Weighted clusters for the spin-1/2 Heisenberg model on a modulated face-centred cubic lattice, J = (1, 0.5, −0.6)

Spins 1/2 sit on an infinite face-centred cubic lattice with a periodic pattern of couplings. Its 3D cell has two sites (A1, A2), and A2(−1,0,0) is A2 shifted by (−1,0,0) cells. Each cell's twelve bonds form three symmetry classes:
class 1, J₁ = 1: A1–A2, A1–A2(−1,0,0), A1–A2(0,−1,0), A1–A2(−1,−1,0) (making sheets)
class 2, J₂ = 0.5: A1–A2(0,0,−1), A1–A2(−1,0,−1), A1–A2(0,−1,−1), A1–A2(−1,−1,−1) (making sheets)
class 3, J₃ = −0.6: A1–A1(1,0,0), A1–A1(0,1,0), A2–A2(1,0,0), A2–A2(0,1,0) (making sheets)
H = Σ J Sᵢ·Sⱼ counts each bond once, with ħ = 1. Bound the ground-state energy per site, e.

Bounds are rounded outwards (lower ones down, upper ones up), and a tiny safety margin can shift even round values. Gaps and percentages come from the printed numbers.

Let c₁, c₂, c₃ be the means of ⟨S·S⟩ over each class. Then e = 2c₁ + c₂ − 1.2 c₃. Adding angular momenta shows −c₃ ≥ −1/4 on a bond, 4c₁ ≥ −3/2 on a four-arm star (A1, A2, A2(−1,0,0), A2(0,−1,0), A2(−1,−1,0)) and 4c₁ + 4c₂ ≥ −5/2 on an eight-arm star. Multiplying by 1.2, 0.25 and 0.25 and summing gives e ≥ −1.3000.

Any state bounds e from above. These repeat a unit along the given cell vectors, perhaps with commuting or disjoint gates on top, so that interval arithmetic can evaluate them on the infinite lattice.
optimized unit | repeated by | e ≤
two unentangled spins | (1,0,0) (0,1,0) (0,0,1) | −1.05 + 10⁻⁶
two spins with 12 commuting gates exp(−iθSᶻSᶻ), one a bond, in local axes | (1,0,0) (0,1,0) (0,0,1) | −1.1434
one 16-site cluster | (2,−2,0) (1,1,1) (1,1,−1) | −1.1081
one 16-site cluster joined by three 4-site gates | (2,0,−1) (1,1,1) (0,2,−1) | −1.1307

For Anderson's cluster bound, spread one cell's total couplings, 4 for c₁, 2 for c₂ and −2.4 for c₃, over the matching terms in a cluster, to make an operator W. Averaged over its symmetry copies, ⟨W⟩ = 2e in the ground state, so e ≥ λ/2 for its lowest eigenvalue λ. The weights can be tuned, and other terms added with weights that cancel over equivalent places, since neither changes that average. These are six of 50 clusters tried with tuned weights, each the best trade-off of bound and simplicity in its size range, except V, picked as a weaker contrast:
I, A1 with four of its twelve neighbours and one further site: A1, A2(0,0,−1), A2(−1,0,−1), A2(0,−1,−1), A2(−1,−1,−1), A1(0,0,−1)
II, a square with four of its 26 neighbours: A1, A2, A1(0,0,1), A2(−1,−1,0), A1(1,0,0), A1(−1,0,0), A1(0,1,0), A1(0,−1,0)
III, A1 with eight of its twelve neighbours and two further sites: A1, A2(0,0,−1), A2(−1,0,−1), A2(0,−1,−1), A2(−1,−1,−1), A1(0,0,−1), A2, A2(−1,0,0), A2(0,−1,0), A2(−1,−1,0), A1(0,0,1)
IV, A1 with its twelve neighbours: A1, A2(0,0,−1), A2(−1,0,−1), A2(0,−1,−1), A2(−1,−1,−1), A1(1,0,0), A1(−1,0,0), A1(0,1,0), A1(0,−1,0), A2, A2(−1,0,0), A2(0,−1,0), A2(−1,−1,0)
V, a class-3 square with nine of its 26 neighbours: A1, A1(1,0,0), A1(1,1,0), A1(0,1,0), A2(0,0,−1), A2(1,0,0), A2(−1,0,0), A2(0,1,0), A2(0,−1,0), A2(1,1,0), A2(1,−1,0), A2(−1,1,0), A2(−1,−1,0)
VI, A1 with its twelve neighbours and two further sites: A1, A2(0,0,−1), A2(−1,0,−1), A2(0,−1,−1), A2(−1,−1,−1), A1(0,0,−1), A2, A2(−1,0,0), A2(0,−1,0), A2(−1,−1,0), A1(0,0,1), A1(1,0,0), A1(−1,0,0), A1(0,1,0), A1(0,−1,0)

The table has certified lower bounds on e, with the number of free weights in brackets. The gap is from a row's best bound to the best trial state's energy, relative to that energy's magnitude, 1.1434.
cluster | sites | bonds by class | equal weights | tuned weights | added pair terms | added four-site terms | gap | seconds
I | 6 | 4+4+4 | −1.4251 | none free | none free | none free | 25% | <0.1
II | 8 | 6+2+4 | −1.4003 | −1.3980 (1) | −1.3835 (3) | −1.3819 (8) | 21% | 0.2
III | 11 | 8+8+8 | −1.3296 | −1.2589 (3) | −1.2515 (6) | −1.2515 (16) | 9.5% | 0.3
IV | 13 | 12+12+12 | −1.3200 | −1.2510 (4) | −1.2508 (6) | −1.2508 (32) | 9.4% | 2
V | 13 | 12+4+12 | −1.3427 | −1.3197 (2) | −1.3145 (5) | −1.3141 (23) | 15% | 2
VI | 15 | 16+16+12 | −1.3204 | −1.2510 (6) | −1.2497 (12) | not run | 9.3% | 15
On VI, tuned weights close 39% of the gap from −1.3204 and added pair terms 0.73%. The 11 sites of III beat the 13 of V by 0.0626.

Number the sites of IV from 1 to 13. Each row's terms share its weight evenly.
for | terms | equal weight | mean in a ground state of that W | tuned weight
c₁ | 1–10, 1–11, 1–12, 1–13 | 4/3 | −0.324 | 3.8
c₁ | 6–10, 6–12, 7–11, 7–13, 8–10, 8–11, 9–12, 9–13 | 8/3 | −0.388 | 0.2
c₂ | 1–2, 1–3, 1–4, 1–5 | 2/3 | −0.278 | 2.2
c₂ | 2–6, 2–8, 3–7, 3–8, 4–6, 4–9, 5–7, 5–9 | 4/3 | −0.316 | −0.2
c₃ | 1–6, 1–7, 1–8, 1–9 | −0.8 | 0.236 | −3.9
c₃ | 2–3, 2–4, 3–5, 4–5 | −0.8 | 0.243 | 0.4
c₃ | 10–11, 10–12, 11–13, 12–13 | −0.8 | 0.230 | 1.1
Equal weights let c₁ be −0.388 on 6–10 but −0.324 on the equivalent 1–10. Tuning gives these two terms the weights 0.025 and 0.95, and both means become −0.336 in a mixture of the tuned W's lowest states. For total Sᶻ = 1/2, 3/2, 5/2, 7/2, 9/2, W's lowest levels are −2.5020, −2.5020, −2.3531, −2.1216, −1.7738, and no other sector goes below the least of them. With these rounded weights, interval Cholesky factorization proves W ≥ −2.5020, so e ≥ −1.2510.

The best lower bound is the table's entry for VI with added pair terms, whose certificate isn't printed. So −1.2497 ≤ e ≤ −1.1434, which is 0.0934 to 0.1997 below the unentangled state's −1.05. Quantum Monte Carlo on 1200 sites at temperature 1/40 gives an uncertified −1.1554 ± 0.0002, 89% of the way from the lower bound to the upper.
uncertified mean | optimum of cluster VI | best trial state | difference × coefficient in e
c₁ | −0.3335 | −0.3008 | 0.0654
c₂ | −0.2837 | −0.2579 | 0.0258
c₃ | 0.2492 | 0.2366 | 0.0151
The last column adds up to 0.1063, which is cluster VI's gap.

Retuning cluster IV, without added terms, at other values of J₃ gives these bounds, beside its uncertified means:
J₃ | e ≥ | c₁ | c₂ | c₃
−1.2 | −1.5502 | −0.33 | −0.28 | 0.25
−1 | −1.4504 | −0.33 | −0.28 | 0.25
−0.8 | −1.3506 | −0.34 | −0.28 | 0.25
−0.4 | −1.1515 | −0.34 | −0.28 | 0.25
−0.2 | −1.0521 | −0.34 | −0.28 | 0.25
0.2 | −0.8544 | −0.34 | −0.27 | 0.25
Used as a trial state at another J₃, the original ground state has energy e + (2c₃)(J₃ + 0.6), which can't be below that row's bound. Since e ≤ −1.1434, J₃ = 0.2 gives c₃ ≥ (−0.8544 + 1.1434)/1.6 ≥ 0.180.